Two electrons on a sphere, between two solvable couplings

Two electrons on the surface of a sphere in ℝ³ have H = −½(∇₁² + ∇₂²) + V, with V = 7/r along the chord r, for unit radius. For a radius of 7 bohr the energy is E/49 hartree. E is the lowest level of symmetry ¹S, whose states are functions of r alone.

Bounds are rounded outwards (lower ones down, upper ones up), and λ's fraction of the way between the solvable couplings is rounded down. Relative errors come from the printed numbers.

Write the state as f(r) times the free state with orbital momenta 0 and 0. On f, H = K + V, and means ⟨…⟩ have the weight r on [0, 2]. Here Krᵏ = ¼k(k + 2) rᵏ − k² rᵏ⁻². With V = λ/r and ε = E, f = Σcₖrᵏ needs k²cₖ = λcₖ₋₁ + [¼(k − 2)k − ε]cₖ₋₂, with c₀ = 1.

To end at degree 3 the series needs ε = 15/4, and then c₁ = λ, c₂ = −15/16 + (1/4)λ², c₃ = −(7/16)λ + (1/36)λ³ and c₄ = 105/1024 − (7/128)λ² + (1/576)λ⁴. The largest zero of c₄, λ² = 63/4 + √189, λ ≈ 5.43118, gives the nodeless ground state f ≈ 1 + 5.431r + 6.437r² + 2.074r³.

To end at degree 4 the series needs ε = 6, and then c₁ = λ, c₂ = −3/2 + (1/4)λ², c₃ = −(3/4)λ + (1/36)λ³, c₄ = 3/8 − (7/64)λ² + (1/576)λ⁴ and c₅ = (33/400)λ − (11/1600)λ³ + (1/14400)λ⁵. The largest zero of c₅, λ² = 99/2 + √(5049/4), λ ≈ 9.22107, gives likewise f ≈ 1 + 9.221r + 19.76r² + 14.86r³ + 3.627r⁴.

ε(λ) is concave, being a minimum of linear functions, and λ = 7 lies at least 0.41394 of the way from 5.43118 to 9.22107, so ε ≥ 15/4 + 0.41394 × 9/4 ≥ 4.681. The two exact states, used as trial states, give the tangents 15/4 + 1.56882 × 0.60818 ≤ 4.705 and 6 − 2.22107 × 0.58263 ≤ 4.706, whose slopes are their means of 1/r.

At λ = 7 itself, take ε = 4.58, the best from a scan, and stop at degree 4, working with exact coefficients and rounding only for display:
f ≈ 1 + 7r + 11.105r² + 5.6583r³ + 0.68484r⁴
(K + V − 4.58)f ≈ 0.09746r³ + 0.9725r⁴.
Both are positive, so Barta gives ε ≥ 4.58.
With 5.23 and degree 3:
f ≈ 1 + 7r + 10.9425r² + 5.0264r³
(K + V − 5.23)f ≈ −0.1596r² − 7.439r³.
Their signs differ everywhere, so the mean energy is lower and ε ≤ 5.23.

⟨Krᵏ⟩ = 0 and ⟨r⟩ = 4/3 give ⟨r²⟩ = 2, ⟨r³⟩ = 16/5, ⟨r⁴⟩ = 16/3, ⟨r⁵⟩ = 64/7, ⟨r⁶⟩ = 16, ⟨r⁷⟩ = 256/9 and ⟨r⁸⟩ = 256/5. So Barta's unrounded f has ⟨f²⟩ ≈ 4020.1, mean 4.58 + 0.113281 and variance 0.000591. The series ends at degree 4 with one change of sign at λ ≈ 3.738, where the second level is therefore at least 6, and it rises with λ, so Temple subtracts 0.000591/(6 − 4.693281).

Against the estimate ε ≈ 4.69313321 from 14 powers:
method | ε | relative error
chord | ≥ 4.681 | 0.26%
series of degree 4 | ≥ 4.58 | 2.4%
Temple | ≥ 4.69282 | 0.0067%
better tangent | ≤ 4.705 | 0.25%
series of degree 3 | ≤ 5.23 | 11%
mean of Barta's f | ≤ 4.69329 | 0.0033%
Hence 4.69282 ≤ E ≤ 4.69329.